Bounds on the inversion barrier of SiH₂F

SiH₂F has the mirror plane yz, with z pointing from Si to F and the SiH₂ bisector tilted by ω from −z towards +y. The geometries, and the symmetries whose lowest states are wanted, are (each labelled in its own group):
ω | Si–H | Si–F | ∠HSiH | state | configuration
0° | 1.47 Å | 1.63 Å | 129° | ²B₂ in C₂v | 6a₁² 2b₁² 2b₂² 7a₁² 3b₁² 3b₂¹
20° | 1.48 Å | 1.63 Å | 122° | ²A′ in Cs | 7a′² 2a″² 8a′² 9a′² 3a″² 10a′¹
57° | 1.50 Å | 1.63 Å | 111° | ²A′ in Cs | 7a′² 2a″² 8a′² 9a′² 3a″² 10a′¹

At each geometry Ĥ is the Coulomb Hamiltonian of 11 electrons (14 more are frozen) in 9 orbitals: the highest occupied orbitals of restricted Hartree–Fock in cc-pVTZ, and the virtual combinations that complete the STO-3G space by largest overlap. Its rounded integrals define a finite-basis problem, not the continuum one. Bound the energy differences, in mEh, from k Lanczos steps on each Hartree–Fock (HF) determinant. Bounds are rounded outwards. Widths are taken from the printed bounds; other table entries, intermediate steps and diagnostics use unrounded values.

As exceptions, Ritz differences, bounds on differences and percentages based on them come from bounds that are already rounded. The percentage after “at least” is rounded down.

Count each spectrum from its own HF energy (−389.598 Eh at 57°), so that the first Lanczos element is a₁ = 0. Later diagonal elements are a_k, and off-diagonal ones b_k. β is the second level rounded down, proved by an untimed Cholesky factorization of the whole matrix with its lowest state lifted. Percentages are the largest uncertified weights of excitations.
ω | HF energy | states | second level | β | largest part of b₁² | b₁ | a₂ | b₂
0° | 33.47376 | 1496 | 89% 2b₂ → 3b₂ | 380 | 15% 7a₁ 3b₁ → 8a₁ 4b₁ | 232.20 | 1475.10 | 604.18
20° | 21.37648 | 3048 | 87% 10a′ → 11a′ | 232 | 12% 9a′ 3a″ → 11a′ 4a″ | 226.67 | 1518.01 | 600.45
57° | 0 | 3048 | 82% 9a′ → 10a′ | 320 | 12% 9a′ 3a″ → 12a′ 4a″ | 220.04 | 1549.35 | 592.02

The lowest Ritz value U is an upper bound, and Temple's U − σ²/(β − U) a lower one. Lehmann's, the best from the same moments, is the lowest level after adding the diagonal element that makes β an eigenvalue. Take k = 2. At 57°, U = 1549.35/2 − √(1549.35²/4 + 220.04²) ≈ −30.64, with the residual σ = 592.02×30.64/√(220.04² + 30.64²) = 81.65, so Temple gives −30.64 − 81.65²/350.64 ≈ −49.7. Lehmann's extra element is 320 + 592.02²/(1549.35 − 320 + 220.04²/320) = 573.9, which gives −47.0. At 0°, U = 1475.10/2 − √(1475.10²/4 + 232.20²) ≈ −35.69, with the residual σ = 604.18×35.69/√(232.20² + 35.69²) = 91.79, so Temple gives −35.69 − 91.79²/415.69 ≈ −56.0. Lehmann's extra element is 380 + 604.18²/(1475.10 − 380 + 232.20²/380) = 675.1, which gives −52.6.

To enclose the difference between 0° and 57° (uncertified, 26.52), start from that of the HF energies, add a bound on the first one's correlation energy, and subtract the opposite bound on the second's. The correlation energies shown use Lehmann's bound:
k | ms | correlation, 57° | correlation, 0° | Ritz difference (no bound) | Temple | Lehmann | width/difference
1 | 10 | [−151.4, 0] | [−141.9, 0] | 33.5 | [−108.5, 184.9] | [−108.5, 184.9] | 11
2 | 20 | [−47.0, −30.6] | [−52.6, −35.6] | 28.5 | [8.0, 47.6] | [11.4, 44.9] | 1.3
3 | 29 | [−37.0, −33.0] | [−43.8, −39.1] | 27.37 | [20.2, 33.0] | [22.6, 31.4] | 0.33
4 | 39 | [−35.0, −33.5] | [−41.9, −40.1] | 26.87 | [23.4, 29.2] | [25.0, 28.4] | 0.13
6 | 59 | [−34.09, −33.85] | [−41.03, −40.75] | 26.57 | [26.01, 27.03] | [26.29, 26.82] | 0.020
8 | 78 | [−33.953, −33.908] | [−40.911, −40.859] | 26.52 | [26.411, 26.630] | [26.470, 26.568] | 0.0037
10 | 97 | [−33.934, −33.921] | [−40.884, −40.876] | 26.52 | [26.501, 26.554] | [26.510, 26.532] | 0.00083

Against the uncertified −33.93 and −40.88, the printed upper bounds at k = 4 are off by 0.43 and 0.78, which cancel to 0.35 in their difference. In the enclosure they add, along with Lehmann's 1.07 and 1.02, to 3.3 before its own rounding. The first row to prove that 0° lies above 57° is k = 2. Correlation within this space lowers the difference by at least 20%.

ω | largest weights (uncertified) | correlation, k = 10 | above 57° | kJ/mol | CCSD(T), kJ/mol
0° | 97% ROHF | [−40.884, −40.876] | [26.510, 26.532] | [69.60, 69.66] | 60.7
20° | 97% ROHF | [−37.136, −37.111] | [18.161, 18.200] | [47.68, 47.79] | 43.3
57° | 97% ROHF | [−33.934, −33.921] | 0 | 0 | 0

No other symmetry of the same spin in this space falls below these bounds. So in this model any path from 57° through the 0° geometry climbs at least 69.60 kJ/mol; other paths are not bounded. The last column, uncertified, correlates the valence electrons in all of cc-pVTZ. It puts 0° 13% below the middle of its interval, an effect of the small space that the bounds do not cover.